Density-matrix bounds for H₂GeB as the B–Ge bond stretches, (5e, 6o)

The model geometry is Cs, with these bond lengths in Å: B–Ge 2.02; each Ge–H 1.56. Angles: H1–Ge–H2 106°, H1–Ge–B 107°. From there B–Ge is set to r = 1.7, 2.02, 2.4, 2.9, 3.4, 4 and 5 Å, the pieces moving rigidly. At each point H is the Coulomb Hamiltonian of 5 electrons in the 6 natural orbitals of a ²A′ CASSCF/cc-pVDZ solution, with 17 inner orbitals (12 a′, 5 a″) kept full. This finite model is defined by its integrals in double precision, and its lower bounds say nothing about the continuum.

Orbitals at 2.02 Å (Cs labels; main atomic weights):
1 (a′): σ(B–Ge); B 2s 39%, Ge 4p 33%
2 (a′): mixed; Ge 4p 35%, B 2s 30%, B 2p 24%
3 (a′): mixed; B 2p 62%, Ge 4p 21%
4 (a′): π*(B–Ge); B 2p 64%, Ge 4p 25%
5 (a″): B 2p
6 (a′): σ*(B–Ge); Ge 4p 38%, B 2p 30%

E(r) is H's lowest doublet eigenvalue, in millihartree (mEh) from −2101.004 hartree. The correlation energy will mean its depth below Φ, the high-spin determinant of these orbitals with most weight in that state. How do the lower bounds hold up along this path, and what do they prove about its shape?

Energy bounds are rounded outwards (lower ones down, upper ones up). The gaps and percentages that follow come from the printed numbers, and are rounded up where marked ≤.

⟨H⟩ is linear in the one- and two-electron density matrices (the moments), so its minimum under conditions that every state obeys is a lower bound, here certified in interval arithmetic. The minimizing moments are called the optimum. With annihilators a, occupations n = a†a and their total N, ⟨B†B⟩ ≥ 0 for any linear combination B of monomials aa (D), a†a† (Q) or a†a (G). For aaa (T1) or a†aa (T2), the three-electron terms cancel in ⟨B†B + BB†⟩ ≥ 0. With S_z = S = 1/2, the sum rules are ⟨X(N↑ − 3)⟩ = ⟨X(N↓ − 2)⟩ = ⟨XS₊⟩ = 0 for X = 1 or a†a.

Full CI gives the trial state Ψ (²A′), which is numerically exact, so the gaps below are the lower bounds' own slack.
r | natural occupations | weight of Φ | correlation energy | E ≤
1.7 Å | 1.97 1.86 1.00 0.13 0.02 0.01 | 0.91 | 56.6 | −21.298
2.02 Å | 1.96 1.82 1.00 0.15 0.05 0.02 | 0.88 | 67.6 | −67.542
2.4 Å | 1.95 1.83 0.99 0.12 0.06 0.04 | 0.86 | 69.4 | −59.941
2.9 Å | 1.92 1.85 0.99 0.10 0.08 0.06 | 0.86 | 71.0 | −33.459
3.4 Å | 1.93 1.89 1.00 0.08 0.06 0.05 | 0.90 | 53.5 | −17.482
4 Å | 1.93 1.89 1.00 0.07 0.05 0.05 | 0.91 | 52.5 | −14.983
5 Å | 1.93 1.89 1.00 0.07 0.05 0.05 | 0.91 | 52.7 | −14.001

Lower bounds, with each gap as a share of the correlation energy:
r | DQ | DQG | DQG+T1 | DQG+T1+T2
1.7 Å | −114.6 (165%) | −27.73 (11%) | −23.83 (4.5%) | −21.370 (0.13%)
2.02 Å | −211.9 (214%) | −76.56 (13%) | −71.27 (5.5%) | −67.691 (0.22%)
2.4 Å | −258.6 (286%) | −69.08 (13%) | −63.77 (5.5%) | −60.102 (0.23%)
2.9 Å | −313 (394%) | −42.35 (13%) | −37.51 (5.7%) | −33.608 (0.21%)
3.4 Å | −309 (545%) | −21.96 (8.4%) | −19.000 (2.8%) | −17.513 (0.058%)
4 Å | −337 (613%) | −16.922 (3.7%) | −15.298 (0.60%) | −14.989 (0.011%)
5 Å | −382 (698%) | −15.163 (2.2%) | −14.043 (0.080%) | −14.002 (≤ 0.0019%)
mean seconds | 0.1 | 0.2 | 0.3 | 2.2

Next is the DQG optimum, uncertified. An eigenvalue is the least value of a condition's mean square over B with coefficients of norm 1 (– if above −10⁻⁵).
r | DQG gap | largest difference from Ψ's occupations | T1 eigenvalue | T2 eigenvalue | gap closed by T1
1.7 Å | 6.432 | 0.020 | −0.0091 | −0.017 | 61%
2.02 Å | 9.018 | 0.039 | −0.015 | −0.026 | 59%
2.4 Å | 9.139 | 0.056 | −0.017 | −0.026 | 58%
2.9 Å | 8.891 | 0.062 | −0.021 | −0.034 | 54%
3.4 Å | 4.478 | 0.033 | −0.013 | −0.026 | 66%
4 Å | 1.939 | 0.023 | −0.013 | −0.022 | 84%
5 Å | 1.162 | 0.019 | −0.012 | −0.020 | 96%

At 2.02 Å, Ψ has the leading weights |221000⟩ 0.880, |201200⟩ 0.046, |202100⟩ 0.017 (digits are occupations of that point's natural orbitals, in order). The DQG optimum violates T1, for example on orbitals 2, 3 [mixed], 4 [π*(B–Ge)] and 5 [B 2p]. Take B₁ = a₅↑a₃↓a₂↑ and B₂ = a₅↑a₄↓a₂↑ (braces are anticommutators).
rounded mean of | Ψ | DQG
{B₁†, B₁} = n₂↑n₃↓n₅↑ + (1−n₂↑)(1−n₃↓)(1−n₅↑) = 1 − n₂↑ − n₃↓ − n₅↑ + n₂↑n₃↓ + n₂↑n₅↑ + n₃↓n₅↑ | 0.0507 | 0.0418
{B₂†, B₂} = n₂↑n₄↓n₅↑ + (1−n₂↑)(1−n₄↓)(1−n₅↑) | 0.0218 | 0.0203
{B₁†, B₂} = [n₂↑n₅↑ − (1−n₂↑)(1−n₅↑)]a†₃↓a₄↓ = −(1 − n₂↑ − n₅↑)a†₃↓a₄↓ | 0.0281 | 0.0337
In the last column the cross term's size exceeds the Cauchy–Schwarz limit √(0.0418×0.0203) = 0.0291. For B = B₁ − B₂, ⟨B†B + BB†⟩ = 0.0418 + 0.0203 − 2×0.0337 = −0.0053, against 0.0163 in Ψ. Alone, this 2×2 block gives E ≥ −76.52, closing 0.4% of the gap.

That optimum also violates T2, for example on orbitals 3 [mixed] and 5 [B 2p]. For B = a†₅↓a₅↑a₃↑, {B†, B} = n₃↑n₅↑(1−n₅↓) + (1−n₃↑)(1−n₅↑)n₅↓ = n₅↓ + n₃↑n₅↑ − n₃↑n₅↓ − n₅↑n₅↓ has the rounded mean 0.000 in Ψ, but −0.004 in that optimum. Alone, this inequality gives E ≥ −76.52, closing 0.4% of the gap.

At 2.4 Å, where the DQG gap is largest in mEh, Ψ has the leading weights |221000⟩ 0.864, |211100⟩ 0.042, |201200⟩ 0.023. The DQG optimum violates T1, for example on orbitals 1 [σ(B–Ge)], 2 [mixed], 4 [π*(B–Ge)] and 5 [B 2p]. Take B₁ = a₅↓a₄↑a₁↑ and B₂ = a₅↓a₄↑a₂↑.
rounded mean of | Ψ | DQG
{B₁†, B₁} = n₁↑n₄↑n₅↓ + (1−n₁↑)(1−n₄↑)(1−n₅↓) = 1 − n₁↑ − n₄↑ − n₅↓ + n₁↑n₄↑ + n₁↑n₅↓ + n₄↑n₅↓ | 0.009 | 0.014
{B₂†, B₂} = n₂↑n₄↑n₅↓ + (1−n₂↑)(1−n₄↑)(1−n₅↓) | 0.004 | −0.001
{B₁†, B₂} = [n₄↑n₅↓ − (1−n₄↑)(1−n₅↓)]a†₁↑a₂↑ = −(1 − n₄↑ − n₅↓)a†₁↑a₂↑ | −0.004 | −0.010
The last column's −0.001 for B₂ is already impossible, and the cross term makes it worse. For B = B₁ + 2B₂, ⟨B†B + BB†⟩ = 0.014 − 4×0.001 − 4×0.010 = −0.030, against 0.009 in Ψ. Alone, this 2×2 block gives E ≥ −69.01, closing 0.8% of the gap.

That optimum also violates T2, for example on orbitals 3 [mixed] and 5 [B 2p]. For B = a†₅↓a₅↑a₃↑, {B†, B} = n₃↑n₅↑(1−n₅↓) + (1−n₃↑)(1−n₅↑)n₅↓ = n₅↓ + n₃↑n₅↑ − n₃↑n₅↓ − n₅↑n₅↓ has the rounded mean 0.000 in Ψ, but −0.007 in that optimum. Alone, this inequality gives E ≥ −69.02, closing 0.7% of the gap.

At 5 Å, Ψ has the leading weights |221000⟩ 0.911, |021200⟩ 0.034, |201020⟩ 0.026. The DQG optimum violates T1, for example on orbitals 1 [on Ge], 3 [B 2p] and 4 [Ge 4p]. Take B₁ = a₃↑a₁↓a₁↑ and B₂ = a₄↓a₄↑a₃↑.
rounded mean of | Ψ | DQG
{B₁†, B₁} = n₁↑n₁↓n₃↑ + (1−n₁↑)(1−n₁↓)(1−n₃↑) = 1 − n₁↑ − n₁↓ − n₃↑ + n₁↑n₁↓ + n₁↑n₃↑ + n₁↓n₃↑ | 0.963 | 0.965
{B₂†, B₂} = n₃↑n₄↑n₄↓ + (1−n₃↑)(1−n₄↑)(1−n₄↓) | 0.037 | 0.029
{B₁†, B₂} = [n₃↑ + (1−n₃↑)]a†₁↑a†₁↓a₄↓a₄↑ = a†₁↑a†₁↓a₄↓a₄↑ | −0.187 | −0.187
In the last column the cross term's size exceeds the Cauchy–Schwarz limit √(0.965×0.029) = 0.167. For B = B₁ + 5B₂, ⟨B†B + BB†⟩ = 0.965 + 25×0.029 − 10×0.187 = −0.180, against 0.018 in Ψ. Alone, this 2×2 block gives E ≥ −15.161, closing 0.2% of the gap.

One point's lower bound and another's upper bound enclose E(5 Å) − E(2.02 Å), which the trial energies put at 53.541.
conditions | at least | at most | width over that
DQG | −15.163 − (−67.542) = 52.379 | −14.001 − (−76.56) = 62.559 | 19%
DQG+T1 | −14.043 − (−67.542) = 53.499 | −14.001 − (−71.27) = 57.269 | 7.0%
DQG+T1+T2 | −14.002 − (−67.542) = 53.54 | −14.001 − (−67.691) = 53.69 | 0.28%
DQG+T1 proves that 2.02 Å is the lowest of these points in this orbital space, whereas DQG cannot rule out 2.4 Å.